A Landau-level droplet of ten bosons at L = 30 with Gaussian repulsion: bounds from smaller clusters

Ten bosons in the plane are restricted to one Landau level, with orbitals of angular momentum 0, 1, 2, … and total angular momentum L = 30, which leaves 3,590 states. A pair of relative angular momentum m (even) has the energy V_m = (1/2)^m, as for a Gaussian potential in the lowest level. Bound the least interaction energy E.

Bounds are rounded outwards (lower ones down, upper ones up), the certificate's constant down, and the first term of each S(x) up. Gaps come from the printed numbers.

The energy is Σ V_m n_m, where n_m ≥ 0 is the mean number of pairs with that m, so conditions on the n_m bound it from below. The m of the 45 pairs sum to 10/2 times the part of L that isn't in the centre of mass, so Σ m n_m ≤ 10·30/2 = 150, a mean m ≤ 10/3. The optimum, on the convex hull of V_m, is n₂ = 15 and n₄ = 30, with V₂ = 0.25 and V₄ = 1/16, so E ≥ 15·0.25 + 30·(1/16) → 5.62.

The guiding-centre structure factor at wave number √x is a mean square. Averaged over directions, that says S(x) = 5 exp(x/2) + Σ n_m L_m(x) ≥ 0, with Laguerre's L_m. With the first term rounded up, that optimum has S(1) ≈ 8.25 + 15·(−0.500) + 30·(−0.625) ≈ −18.0. Imposing it at 19 points up to x = 5 gives 11.81, at n₀ ≈ 5.20, n₂ ≈ 25.94, n₆ ≈ 6.37 and n₈ ≈ 7.49 (rounded afterwards). The rounded certificate is V_m ≥ 0.6158 − 0.0848 m + 0.359 L_m(1) + 0.0252 L_m(1.2) for m = 0, 2, …, 30, so E ≥ 45·0.6158 − 0.0848·150 − 0.359·8.25 − 0.0252·9.12 ≥ 11.79. The unrounded certificate, which isn't printed, proves the stronger 11.81.

Clusters give another bound. Let e_k(M) be the least energy of k particles with angular momentum M. Any k of the ten have the same energy per pair as the whole, and a mean internal M ≤ 30(k − 1)/9, so the lower convex hull of e_k over all M ≤ 30 bounds that energy. Only M near the mean are listed, but the hull also takes in the others, bounded by diagonalization or by the hull for k − 1.
k = 3, mean M ≤ 20/3: for M = 2 to 11, e₃ ≥ 1.875, 1.3125, 1.3125, 1.1367, 0.5093, 0.5093, 0.4545, 0.2174, 0.2174, 0.2174. The hull rests on M = 6 and 9, so E ≥ (45/3)·[(7/9)·0.5093 + (2/9)·0.2174] ≥ 6.66.
k = 4, mean M ≤ 10: for M = 5 to 15, e₄ ≥ 2.9999, 2.3179, 2.1029, 1.6146, 1.6146, 1.5104, 1.3657, 0.7952, 0.7952, 0.7543, 0.6461. The hull rests on M = 8 and 12, so E ≥ (45/6)·[(1/2)·1.6146 + (1/2)·0.7952] ≥ 9.03.
k = 5, mean M ≤ 40/3: for M = 9 to 18, e₅ ≥ 3.6847, 3.2006, 3.2006, 2.661, 2.5401, 2.3853, 1.9481, 1.891, 1.864, 1.753. The hull rests on M = 12 and 15, so E ≥ (45/10)·[(5/9)·2.661 + (4/9)·1.9481] ≥ 10.54.
k = 6, mean M ≤ 50/3: for M = 12 to 21, e₆ ≥ 5.1822, 5.1822, 4.6537, 4.2046, 4.024, 3.9121, 3.51, 3.4744, 2.9852, 2.939. The hull rests on M = 15 and 20, so E ≥ (45/15)·[(2/3)·4.2046 + (1/3)·2.9852] ≥ 11.39.
k = 7, mean M ≤ 20: for M = 15 to 25, e₇ ≥ 7.3585, 7.1983, 6.7238, 6.1281, 5.9331, 5.6498, 5.3911, 5.0631, 4.9255, 4.5177, 4.3944. The hull rests on M = 18 and 24, so E ≥ (45/21)·[(2/3)·6.1281 + (1/3)·4.5177] ≥ 11.98.

From above, the best single configuration, in the orbitals 0⁴ 5⁶ (exponents are occupations), has n₀, n₂, …, n₁₄ ≈ 11.19, 17.05, 9.26, 1.76, 2.05, 3.69, 0, 0 and, from all its unrounded n_m, E ≤ 16.08. Diagonalization gives 8.25, 17.12, 7.53, 7.41, 3.26, 1.06, 0.36, 0.01 and E ≤ 13.14.
bound | largest matrix | E ≥ | gap/13.14 | time
pairs | 1 | 5.62 | 57% | –
pairs and S(x) | 1 | 11.81 | 10% | 5 ms
k = 3 | 16 | 6.66 | 49% | 10 ms
k = 4 | 54 | 9.03 | 31% | 10 ms
k = 5 | 221 | 10.54 | 20% | 50 ms
k = 6 | 1206 | 11.39 | 13% | 1 s
k = 7 | 1367 | 11.98 | 8.8% | 2 s

For L = 27 to 32, the best of these methods, rerun at each L (reaching k = 8, 7, 7, 7, 7 and 6, with clusters capped at 1,600 states), put E in [13.63, 14.23], [12.74, 13.87], [12.36, 13.68], [11.98, 13.14], [11.59, 12.76], [10.98, 12.21].